A moment hierarchy for Mn₁₀ as an elongated square bipyramid

All 10 sites are Mn³⁺ (s = 2). H = Σ J Sᵢ·Sⱼ over 20 bonds (model values, cm⁻¹):
J = 10 on 1–2, 1–4, 1–5, 1–9, 2–3, 2–6, 2–9, 3–4, 3–7, 3–9, 4–8, 4–9, 5–6, 5–8, 5–10, 6–7, 6–10, 7–8, 7–10, 8–10
It has 9,765,625 states and 16 site symmetries. Enclose its ground-state energy E₀.

Bounds are rounded outwards (lower ones down, upper ones up). Gaps and percentages come from the printed bounds.

Luttinger–Tisza. As a matrix, J + diag(μ) ⪰ 0 for μ = 30 on {1…8} and 10 on {9,10}. Then H + ½Σ μSᵢ² is a sum of squares, and E₀ ≥ −½Σ μ s(s+1) = −½(8×30×6 + 2×10×6) ≥ −780.00. With s² instead, unentangled states have ⟨H⟩ ≥ −520.00.

Or split H into solvable pieces and their symmetry images, and add up the minima. S(A) sums the spins on the sites A:
  5 S(1,6)·S(2,5) ≥ −5×4×(4 + 1) = −100; likewise S(1,8)·S(4,5), S(2,7)·S(3,6) and S(3,8)·S(4,7)
  2.5 S(1,2,9)² ≥ 0 [8 images]
Pairs in several pieces get their full J: 2×5 = 10 on 1–2, 1–5, 1–9 (and pairs equivalent by symmetry). Subtract the squares' s(s+1) terms, 60×6 = 360. So E₀ ≥ −4×100 − 360 = −760. Luttinger–Tisza's optimum would make 5 S(1,6)·S(2,5) ≈ −112, below its minimum.

From above, couple spins of sizes a and b to c (a ⊗ b → c), step by step. In a coupled state Sᵢ acts as gᵢS(A) (projection theorem), with g = 1 at first. Joining A to B adds the energy K times the product S(A)·S(B), where K = Σ J gᵢgⱼ over the bonds between them:
  Align S(2,4) to 4: g = 1/2.
  Align S(6,8) to 4: g = 1/2.
  S(6,8) with S₁₀, 4 ⊗ 2 → 4: product (20 − 20 − 6)/2 = −3, K = 2×10×(1/2) = 10, energy −30; g scales by (20 − 3)/20 = 17/20 and 3/20.
  S₁ with S(6,8,10), 2 ⊗ 4 → 6: product (42 − 6 − 20)/2 = 8, K = 0, energy 0; g scales by (6 + 8)/42 = 1/3 and 2/3.
  S(2,4) with S₉, 4 ⊗ 2 → 4: product (20 − 20 − 6)/2 = −3, K = 2×10×(1/2) = 10, energy −30; g scales by (20 − 3)/20 = 17/20 and 3/20.
  S(2,4,9) with S₇, 4 ⊗ 2 → 6: product (42 − 20 − 6)/2 = 8, K = 0, energy 0; g scales by (20 + 8)/42 = 2/3 and 1/3.
  S(2,4,7,9) with S₃, 6 ⊗ 2 → 4: product (20 − 42 − 6)/2 = −14, K = 2×10×(17/60) + 10×(1/3) + 10×(1/10) = 10, energy −140; g scales by (42 − 14)/20 = 7/5 and −2/5.
  S(2,3,4,7,9) with S₅, 4 ⊗ 2 → 6: product (42 − 20 − 6)/2 = 8, K = 0, energy 0; g scales by (20 + 8)/42 = 2/3 and 1/3.
  S(1,6,8,10) with S(2,3,4,5,7,9), 6 ⊗ 6 → 0: product (0 − 42 − 42)/2 = −42, K = 8.98, energy −377.16.
So E₀ ≤ −2×30 − 140 − 377.16 = −577.16, with S = 0.

Matrix-product states of spin 0 keeping 10, 30, 100 and 300 multiplets (2 s) certify E₀ ≤ −595.47, −603.81, −604.69 and −604.70. From below, minimize ⟨H⟩ over moments that obey ⟨O†O⟩ ≥ 0 for O in a growing span of operators, and two commutator conditions that any ground state meets. Quadratics are Sᵢ·Sⱼ, Sᵢ×Sⱼ and the symmetric traceless tensors SᵢᵃSⱼᵇ (also with i = j). Gaps are relative to the best trial energy, −604.70:
  the identity and the 10 spins, which is Luttinger–Tisza with the best μ (8 moments, <0.1 s): E₀ ≥ −780.00, gap 29%
  + quadratics on the 20 bonds (74 moments, <0.1 s): E₀ ≥ −613.30, gap 1.4%
  + quadratics on 40 pairs within distance 2 (114 moments, 0.1 s): E₀ ≥ −611.55, gap 1.1%
  + quadratics on all 45 pairs (114 moments, 0.2 s): E₀ ≥ −611.52, gap 1.1%
  + ⟨[H, Sᵢ·Sⱼ×Sₖ]⟩ = 0 (114 moments, 0.1 s): E₀ ≥ −611.34, gap 1.1%
  + ⟨[O†, [H, O]]⟩ ≥ 0 (114 moments, 0.4 s): E₀ ≥ −609.59, gap 0.81%
  + Sᵢ(Sⱼ·Sₖ) and Sᵢ·Sⱼ×Sₖ on connected sites (739 moments, 2 s): E₀ ≥ −605.64, gap 0.16%
So −60.564 ≤ E₀/10 ≤ −60.470. Entanglement gains at least −520 + 604.7 = 84.7 cm⁻¹, and the enclosure's width, 0.94, is 1.1% of that.

The quadratics gain 168.48 in reaching −611.52. That bound falls to −627.19 (9% of the gain lost) without Sᵢ·Sⱼ, falls to −724.31 (67% of the gain lost) without Sᵢ×Sⱼ and barely changes without the tensors.

Uncertified mean ⟨Sᵢ·Sⱼ⟩ in the last relaxation (trial state in brackets), for 44 of the 45 pairs:
  distance 1: −3.85 (−3.86) on 8 pairs like 1–2, −4.52 (−4.51) on 4 pairs like 1–5, −1.46 (−1.45) on 8 pairs like 1–9
  distance 2: 3.88 (3.88) on 4 pairs like 1–3, 3.30 (3.31) on 8 pairs like 1–6, 0.99 (0.96) on 8 pairs like 1–10
  distance 3: −3.79 (−3.79) on 4 pairs like 1–7
The pieces' gap of 26% arises as the trial state's unrounded correlations give 5 S(1,6)·S(2,5) ≈ −84 against −100 and 2.5 S(1,2,9)² ≈ 11 against 0.

With ⟨H⟩ at most the trial energy, quadratics and commutators certify that in any ground state ⟨Sᵢ·Sⱼ⟩, averaged over the 8 pairs like 1–9, is in [−1.7, −1.2], out of [−6, 4]. Likewise S(S+1) ≤ 2.4, so the total spin is at most 1.